Lowest level of a polyomino of 19 squares with hard, attractive and free walls

· · · · A ·
· B · · C D
E F G H I J
K L M N · ·
O P Q R · ·
S · · · · ·

In the union of these 19 unit squares, a particle has the energy ∫|∇ψ|² + ∮αψ², so that ∂ψ/∂n + αψ = 0 on the boundary. Here α = 0 (free, or Neumann) along the left of EKOS; α = −1 along the top of B; and α = ∞ (hard, ψ = 0) on every other wall. Bound the lowest eigenvalue λ, in the continuum, and decide its sign. Also bound s = ∫ψ² over the wall with α = −1, for the normalized ground state.

Bounds are rounded outwards (lower ones down, upper ones up). Gaps and the bounds on s come from the printed numbers.

Along a straight run of squares, the energy per unit probability is at least the lowest level of an interval with the same length and end coefficients.

direction | runs | length | α at the ends | level ≥
along x | A, B | 1 | ∞, ∞ | 9.869
along x | CD | 2 | ∞, ∞ | 2.467
along x | EFGHIJ | 6 | 0, ∞ | 0.068
along x | KLMN, OPQR | 4 | 0, ∞ | 0.154
along x | S | 1 | 0, ∞ | 2.467
along y | ACI, GMQ, HNR | 3 | ∞, ∞ | 1.096
along y | BFLP | 4 | −1, ∞ | −0.999
along y | DJ | 2 | ∞, ∞ | 2.467
along y | EKOS | 4 | ∞, ∞ | 0.616

No square's two runs are cheaper than F's, so slicing gives λ ≥ −0.931.

From above, try a piecewise bilinear ψ with these corner values:

 ·  ·  ·  ·  0  0  ·
 ·  0  0  ·  0  0  0
 0  0  0  0  0  0  0
18 16 12  6  0  0  0
20 18 12  6  0  ·  ·
11  0  0  0  0  ·  ·
 0  0  ·  ·  ·  ·  ·

Summed over A to S, ∫|∇ψ|² = (0 + 0 + 0 + 0 + 1744 + 1216 + 576 + 144 + 0 + 0 + 48 + 160 + 216 + 216 + 1428 + 1440 + 576 + 144 + 484)/6 = 4196/3 and ∫ψ² = (0 + 0 + 0 + 0 + 3472 + 2368 + 1008 + 144 + 0 + 0 + 11688 + 7648 + 3024 + 432 + 6096 + 2736 + 1008 + 144 + 484)/36 = 10063/9. The integral of ψ² is 0 where α = −1. So λ ≤ 12588/10063 ≤ 1.251.

Hersch's method gives each shared edge its own number p, and adds p∫ψ² over that edge to the energy on one side and −p∫ψ² on the other, which changes nothing in total. Each square then separates into intervals with these Robin coefficients at their ends (α at walls), and λ is at least the lowest square's level. The table gives each interval's two coefficients and its ground state, with rounded constants and coordinates measured within the square, and adds up the exact levels, each rounded down.

square | x ends: ground state | y ends: ground state | level ≥
A | (∞, ∞): sin(πx) | (−2.98, ∞): sinh(2.96(1−y)) | 9.869 − 8.787 = 1.082
B | (∞, ∞): sin(πx) | (−2.94, −1): cosh(2.97(1−y) − 0.35) | 9.869 − 8.829 = 1.040
C | (∞, 1.7): sin(2.22x) | (−1.99, 2.98): sinh(1.97(1−y) + 0.80) | 4.944 − 3.899 = 1.045
D | (−1.7, ∞): sinh(1.55(1−x)) | (0.56, ∞): sin(1.86(1−y)) | −2.418 + 3.470 = 1.052
E | (0, −0.04): cosh(0.201x) | (−0.61, ∞): sin(1.04(1−y)) | −0.041 + 1.082 = 1.041
F | (0.04, 0.67): cos(0.769x − 0.052) | (−0.54, 2.94): sin(0.667(1−y) + 0.22) | 0.591 + 0.445 = 1.036
G | (−0.67, 0.94): sinh(0.575(1−x) + 0.71) | (−0.49, ∞): sin(1.18(1−y)) | −0.331 + 1.382 = 1.051
H | (−0.94, 2.02): sinh(0.780(1−x) + 0.41) | (−0.38, ∞): sin(1.28(1−y)) | −0.609 + 1.645 = 1.036
I | (−2.02, 1.05): cosh(2.04(1−x) + 0.57) | (∞, 1.99): sin(2.29y) | −4.170 + 5.229 = 1.059
J | (−1.05, ∞): sinh(0.389(1−x)) | (∞, −0.56): sin(1.10y) | −0.152 + 1.209 = 1.057
K | (0, 0.23): cos(0.462x) | (0.29, 0.61): cos(0.904y − 0.31) | 0.213 + 0.817 = 1.030
L | (−0.23, 0.48): cos(0.359x + 0.57) | (0.44, 0.54): cos(0.950y − 0.43) | 0.128 + 0.903 = 1.031
M | (−0.48, 0.96): sin(0.129(1−x) + 0.13) | (0.63, 0.49): cos(1.01y − 0.56) | 0.016 + 1.019 = 1.035
N | (−0.96, ∞): sin(0.345(1−x)) | (0.63, 0.38): cos(0.959y − 0.58) | 0.119 + 0.919 = 1.038
O | (0, 0.63): cos(0.719x) | (1.43, −0.29): sin(0.721y + 0.47) | 0.517 + 0.520 = 1.037
P | (−0.63, 0.49): cosh(0.686(1−x) + 0.90) | (∞, −0.44): sin(1.23y) | −0.470 + 1.503 = 1.033
Q | (−0.49, 1): sin(0.131(1−x) + 0.13) | (∞, −0.63): sin(1.02y) | 0.017 + 1.031 = 1.048
R | (−1, ∞): (1−x) | (∞, −0.63): sin(1.02y) | 1.031
S | (0, ∞): cos(πx/2) | (∞, −1.43): sinh(1.19y) | 2.467 − 1.407 = 1.060

Hence λ ≥ 1.030, set by K. Subdividing tightens this. Each row below uses the optimal p on its grid for the lower bound, and Rayleigh–Ritz with piecewise biquadratic functions for the upper one. The best trial state's kinetic energy is 1.09. Graded parts grow as 1:3:5:… from both ends.

parts per side | numbers p | functions | lower | upper | gap/kinetic energy | time
1 | 25 | 59 | 1.035 | 1.100 | 6.0% | 7 ms
2 equal | 126 | 271 | 1.057 | 1.094 | 3.4% | 20 ms
4 graded | 556 | 1151 | 1.077 | 1.090 | 1.2% | 60 ms
8 graded | 2328 | 4735 | 1.0848 | 1.0886 | 0.35% | 0.2 s
16 graded | 9520 | 19199 | 1.0873 | 1.0884 | 0.10% | 1.3 s

The attraction is too weak to pull λ below zero, which the printed certificate is the first to prove.

If α = −1 is changed to β, the old ground state shows that the new level is at most 1.0884 + (β + 1)s.

β | lower | upper | hence
−1.5 | 1.0865 | 1.0884 | s ≤ 0.00380
−1.1 | 1.0866 | 1.0885 | s ≤ 0.0180
−0.9 | 1.0866 | 1.0885 | nothing
−0.5 | 1.0867 | 1.0885 | nothing

The best biquadratic trial state has s = 0.000150.